Two qubits with XX coupling, and one mode with tilted coupling

With Pauli matrices X, Y, Z and an untruncated oscillator a, in units of a's quantum,
H = 0.5Z₁ + Z₂ + X₁X₂ + a†a + (0.5X₂ + 0.25Z₂)(a + a†).
Bound the ground energy E from below, by sums of squares and by constraints on the ground state's moments.

Bounds are rounded outwards (lower ones down, upper ones up). Gaps and percentages come from the printed numbers.

H is real. A Ritz state with up to 8 quanta gives E ≤ −1.98577357, which is S ≈ 0.183 below the uncoupled level at −1.803. Dropping the square A†A with A = 0.5X₂ + 0.25Z₂ + a leaves −0.3125 + 0.5Z₁ + Z₂ + X₁X₂, so E ≥ −2.1153, a gap of 0.71 S.

Any other squares A†A may be dropped too, if what remains acts on the qubits alone. Letting A combine a, a† and qubit operators of the same symmetry gives −1.9938, closing 94% of that gap. Further terms in A, the best pair first, with the runners-up in brackets:
X₂a and X₂a†: −1.9877, 99% closed (in their place, the pair with Z₁X₂a would reach about −1.9889 and that with X₁a −1.9889).
Y₁Y₂a and Y₁Y₂a†: −1.98615, 99.7% closed (in their place, the pair with iY₁Z₂a would reach about −1.98615 and that with iZ₁Y₂a −1.98644).

Pruned and rounded, such a certificate is H = R + Σ Qᵢⱼvᵢ†vⱼ, with Q positive semidefinite and given by its lower triangle:
v = (1, X₂, iY₂, Z₂, iX₁Y₂, iY₁Z₂, a, a†, X₂a, X₂a†),
Q = [0.21; 0.12, 0.291; −0.12, −0.158, 0.108; 0.183, 0.213, −0.149, 0.215; 0.083, 0.112, −0.071, 0.104, 0.057; −0.061, −0.082, 0.052, −0.076, −0.04, 0.032; 0.013, 0.218, −0.11, 0.116, 0.043, −0.031, 0.384; 0.066, 0.086, −0.055, 0.081, 0.043, −0.031, 0.03, 0.035; 0.143, −0.154, −0.006, 0.013, −0.036, 0.027, −0.028, −0.028, 0.555; 0.053, 0.075, −0.047, 0.068, 0.036, −0.027, 0.028, 0.028, −0.03, 0.026].
Expanding reproduces H's terms with oscillators, for example:
X₂a: 0.143 + 0.053 + 0.218 + 0.086 = 0.5
Z₂a: 0.006 + 0.047 + 0.116 + 0.081 = 0.25
a†a: 0.384 + 0.035 + 0.555 + 0.026 = 1
a: 0.013 + 0.066 − 0.154 + 0.075 = 0
iY₂a: 0.11 − 0.055 + 0.013 − 0.068 = 0
iX₁Y₂a: −0.043 + 0.043 = 0
X₁Z₂a: 0.036 − 0.036 = 0
Y₁Y₂a: 0.027 − 0.027 = 0
iY₁Z₂a: 0.031 − 0.031 = 0
a²: 0.03 − 0.03 = 0
What remains is R = −0.974 + 0.142X₁ + 0.5Z₁ + 0.002X₂ + 0.318Z₂ + 0.792X₁X₂ + 0.224X₁Z₂ + 0.164Y₁Y₂ − 0.08Z₁X₂, whose lowest eigenvalue gives E ≥ −2.01. This short version closes 81% of the first gap.

Allowing every A that is linear in the oscillator is the same as minimizing ⟨H⟩ over moments of degree 2 with all ⟨A†A⟩ ≥ 0, and gives −1.98577359. An eigenstate also has ⟨[H, O]⟩ = 0.
A ground state has ⟨O†[H, O]⟩ ≥ 0 as well, since O cannot lower its energy. One case limits the fourth moment:
O = a²: ⟨X₂a†²a + 0.5Z₂a†²a + 2a†²a²⟩ ≤ 0.

In the table O runs over the products whose commutator fits the degree, and ⟨Oᵢ†[H, Oⱼ]⟩ is a positive matrix. A row keeps the bound from a subset of its constraints if that came out higher.
constraints | moments | lower bound | gap/S | time
degree 2: squares | 51 | −1.98577359* | 1.1e-7 | 10 ms
and [H, O] | 51 | −1.98577358* | 5.5e-8 | 10 ms
and O†[H, O] | 51 | −1.98577358* | 5.5e-8 | 40 ms
degree 4: squares alone | 125 | −1.98577359* | 1.1e-7 | 20 ms
and O†[H, O] for O = a² | 125 | −1.98577359* | 1.1e-7 | 30 ms
and [H, O] | 125 | −1.98577358* | 5.5e-8 | 50 ms
and O†[H, O] | 125 | −1.98577358* | 5.5e-8 | 0.1 s
*Proved, but the solver was too inaccurate to tell whether these constraints give more.
Squares of degree 4 alone gain nothing, as their quartic terms cannot cancel. The solver's residuals are bounded with the ground state's ‖aᵏψ‖ ≤ 0.75ᵏ, which follows from taking those powers for O. Maximizing ⟨H⟩ under the last row's constraints gives E ≤ −1.9857735 with no trial state.

With ⟨H⟩ held below the Ritz bound, the sixth row encloses these moments of the equal mixture of ground states:
moment | first row's optimum (uncertified) | proved
⟨Z₁⟩ | −0.776 | [−0.7761, −0.7760]
⟨Z₂⟩ | −0.763 | [−0.7633, −0.7632]
⟨X₁X₂⟩ | −0.585 | [−0.5847, −0.5846]
⟨X₂a⟩ | −0.291 | [−0.2915, −0.2914]
⟨Z₂a⟩ | −0.253 | [−0.2527, −0.2526]
⟨a²⟩ | 0.209 | [0.2088, 0.2089]
⟨a†a⟩ | 0.168 | [0.1679, 0.1680]